Quantum free energy of a well with a radial quartic term at T = 1/3

With ħ and Boltzmann's constant 1, H = (p_x² + p_y²)/2 + V on the whole plane, and V = −x² + 2y² + (x² + y²)². Bound F = −T ln Z, where Z = tr e^(−H/T).

Bounds are rounded outwards (lower ones down, upper ones up), and the gaps between them come from the printed numbers, unless stated otherwise.

Expanded, V = x⁴ + 2x²y² + y⁴ − x² + 2y².

Take a Gaussian state centred at 0 with covariances [5/16, 0; 0, 3/16] in position and [5/6, 0; 0, 4/3] in momentum. By Wick, ⟨x⁴⟩ = 75/256, ⟨x²y²⟩ = 15/256, ⟨y⁴⟩ = 27/256, ⟨x²⟩ = 5/16 and ⟨y²⟩ = 3/16, so ⟨H⟩ = 13/12 + 75/256 + 15/128 + 27/256 − 5/16 + 3/8 = 319/192. The covariances' product has eigenvalues (n + ½)² = 1/4, 25/96, and those Bose occupations give the entropy S = Σ[(n + 1)ln(n + 1) − n ln n] ≈ 0.0575. Any state has ⟨H⟩ − TS ≥ F (Gibbs–Bogoliubov), so F ≤ 1.6423.

Oscillator states |n,m⟩ of frequencies 5/3 and 8/3 have ⟨H⟩ ≈ 0.54n² + 0.45nm + 0.21094m² + 0.99833n + 2.5193m + 1.6463, whose lowest values are 1.646, 3.185, 4.377, 5.803, 6.365, 7.529. By Peierls's inequality their Boltzmann factors sum to at most Z, so all those with n, m ≤ 17 together give F ≤ 1.6430.

From below, V = (1/2)x² + (7/2)y² − 9/16 + P with P = (x² + y² − 3/4)² ≥ 0. Dropping P lowers every level, and leaves a harmonic well with floor −9/16 and ω² = 1, 7. The floor plus Σ T ln(2 sinh(ω/2T)), about −0.56250 + 0.48298 + 1.32276, gives F ≥ 1.2432.

Golden–Thompson, tr e^(A+B) ≤ tr e^A e^B, puts F above its classical value: Z ≤ (T/2π) ∫e^(−V/T). The first factor is 0.053052, and interval arithmetic puts the integral at most 1.9818, so F ≥ 0.7508.

Jensen's inequality for paths about their centroid (Feynman–Hibbs) smears V with variance 1/(12T) = 1/4 into x⁴ + 2x²y² + y⁴ + x² + 4y² + 3/4. The same formula then bounds Z from below, with an integral of at least 0.04633, so F ≤ 2.0029.

Another split, picked for its gap in a larger basis, is V = 3x² + 6y² − 4 + P with P = (x² + y² − 2)². Now keep P, and let Π project on the harmonic well's states of few quanta. The levels of ΠHΠ bound F from above. Replacing P by the smaller PΠ(ΠPΠ)⁻¹ΠP (Bazley–Fox) bounds it from below, and changes only finitely many harmonic levels, so the rest sum exactly. Gaps are relative to the estimated mean energy above V's minimum, Δ ≈ 1.88.
quanta | states | F ≥ | F ≤ | gap/Δ | time
1 | 3 | 1.532 | 1.805 | 15% | <0.01 s
2 | 6 | 1.6069 | 1.6132 | 0.34% | <0.01 s
4 | 15 | 1.6080 | 1.6106 | 0.14% | <0.01 s
6 | 28 | 1.60833 | 1.60852 | 0.010% | <0.01 s
8 | 45 | 1.608369 | 1.608395 | 0.0014% | 0.01 s
12 | 91 | 1.6083723 | 1.6083729 | 3.2×10⁻⁵% | 0.03 s
With 15 states the first levels lie in [1.612, 1.615], [3.03, 3.08], [4.315, 4.326], [5.14, 5.23], [6.02, 6.07], [7.33, 7.36]. With the first split, 45 states would leave an unrounded gap of 0.31% of Δ.

These are the bounds on F over a range of temperatures, with each simple method's parameters chosen anew.
T | harmonic: F ≥ | classical: F ≥ | 91 states | Gaussian: F ≤ | Peierls: F ≤ | Hibbs: F ≤
2/3 | 1.094 | 0.935 | [1.525, 1.526] | 1.578 | 1.572 | 1.611
1/3 | 1.243 | 0.750 | [1.608, 1.609] | 1.643 | 1.643 | 2.003
1/6 | 1.259 | 0.471 | [1.612, 1.613] | 1.645 | 1.645 | 3.458
1/12 | 1.262 | 0.229 | [1.612, 1.613] | 1.645 | 1.645 | 9.650